Lowest level of a decomino with free and hard walls

· A · ·
B C D E
F G H I
J · · ·

In the union of these 10 unit squares, a particle has the energy ∫|∇ψ|² + ∮αψ², so that ∂ψ/∂n + αψ = 0 on the boundary. Here α = ∞ (hard, ψ = 0) along the bottom of J, the top of B and the top of A; and α = 0 (free, or Neumann) on every other wall. Bound the lowest eigenvalue λ, in the continuum. Where is the coarse lower bound's slack?

Bounds are rounded outwards (lower ones down, upper ones up). Gaps come from the printed bounds.

Along a straight run of squares, the energy per unit probability is at least the lowest level of an interval with the same length and end coefficients.

direction | runs | length | α at the ends | level ≥
along x | A, J | 1 | 0, 0 | 0
along x | BCDE, FGHI | 4 | 0, 0 | 0
along y | ACG | 3 | 0, ∞ | 0.274
along y | BFJ | 3 | ∞, ∞ | 1.096
along y | DH, EI | 2 | 0, 0 | 0

No square's two runs are cheaper than D's, so slicing gives only λ ≥ 0.

From above, try a piecewise bilinear ψ with these corner values:

 ·  0  0  ·  ·
 0  0  7 15 17
 3  5 10 15 17
 3  5 11 15 17
 0  0  ·  ·  ·

Summed over A to J, ∫|∇ψ|² = (196 + 106 + 316 + 276 + 24 + 24 + 184 + 124 + 24 + 106)/6 = 230 and ∫ψ² = (196 + 196 + 1246 + 5106 + 9228 + 588 + 2254 + 5914 + 9228 + 196)/36 = 2846/3. So λ ≤ 345/1423 ≤ 0.2425.

Hersch's method gives each shared edge its own number p, and adds p∫ψ² over that edge to the energy on one side and −p∫ψ² on the other, which changes nothing in total. Each square then separates into intervals with these Robin coefficients at their ends (α at walls), and λ is at least the lowest square's level. The table gives each interval's two coefficients and its ground state, with rounded constants and coordinates measured within the square, and adds up the exact levels, each rounded down.

square | x ends: ground state | y ends: ground state | level ≥
A | (0, 0): 1 | (−0.93, ∞): sin(0.455(1−y)) | 0.207
B | (0, −0.97): cosh(1.17x) | (−0.41, ∞): sin(1.26(1−y)) | −1.380 + 1.575 = 0.195
C | (0.97, −0.65): sinh(0.530x + 0.61) | (−0.17, 0.93): cos(0.691y + 0.24) | −0.282 + 0.477 = 0.195
D | (0.65, −0.21): cos(0.514x − 0.90) | (−0.07, 0): cosh(0.268(1−y)) | 0.264 − 0.072 = 0.192
E | (0.21, 0): cos(0.443(1−x)) | (−0.01, 0): cosh(0.100(1−y)) | 0.196 − 0.011 = 0.185
F | (0, −0.74): cosh(0.982x) | (0.93, 0.41): cos(1.08y − 0.71) | −0.964 + 1.158 = 0.194
G | (0.74, −0.4): sin(0.199x + 0.26) | (0, 0.17): cos(0.401y) | 0.039 + 0.160 = 0.199
H | (0.4, −0.19): cos(0.354x − 0.85) | (0, 0.07): cos(0.262y) | 0.125 + 0.068 = 0.193
I | (0.19, 0): cos(0.423(1−x)) | (0, 0.01): cos(0.0998y) | 0.178 + 0.009 = 0.187
J | (0, 0): 1 | (∞, −0.93): sin(0.455y) | 0.207

Hence λ ≥ 0.185, set by E. Subdividing tightens this. Each row below uses the optimal p on its grid for the lower bound, and Rayleigh–Ritz with piecewise biquadratic functions for the upper one. Graded parts grow as 1:3:5:… from both ends.

parts per side | numbers p | functions | lower | upper | gap/upper | time
1 | 12 | 48 | 0.191 | 0.219 | 13% | 6 ms
2 equal | 64 | 178 | 0.198 | 0.215 | 7.9% | 10 ms
4 graded | 288 | 678 | 0.2050 | 0.2117 | 3.2% | 20 ms
8 graded | 1216 | 2638 | 0.2079 | 0.2107 | 1.3% | 80 ms
16 graded | 4992 | 10398 | 0.2091 | 0.2103 | 0.57% | 0.4 s

With undivided squares, the best p makes all 10 levels equal, and their Lagrange multipliers act as probabilities. On the best trial state the 10 inequalities have a total slack of 0.2103 − 0.191 ≈ 0.019. The shares, uncertified, are:

square | multiplier | trial probability | slack
I | 24.8% | 26.0% | 0.2%
E | 24.5% | 25.2% | 0.5%
H | 17.2% | 17.4% | 1.3%
D | 15.7% | 15.3% | 15.5%
G | 7.8% | 7.3% | 3.9%
C | 5.1% | 4.5% | 28.7%
F | 2.5% | 2.2% | 2.1%
B | 1.0% | 0.9% | 10.3%
A | 0.9% | 0.7% | 34.3%
J | 0.5% | 0.5% | 3.2%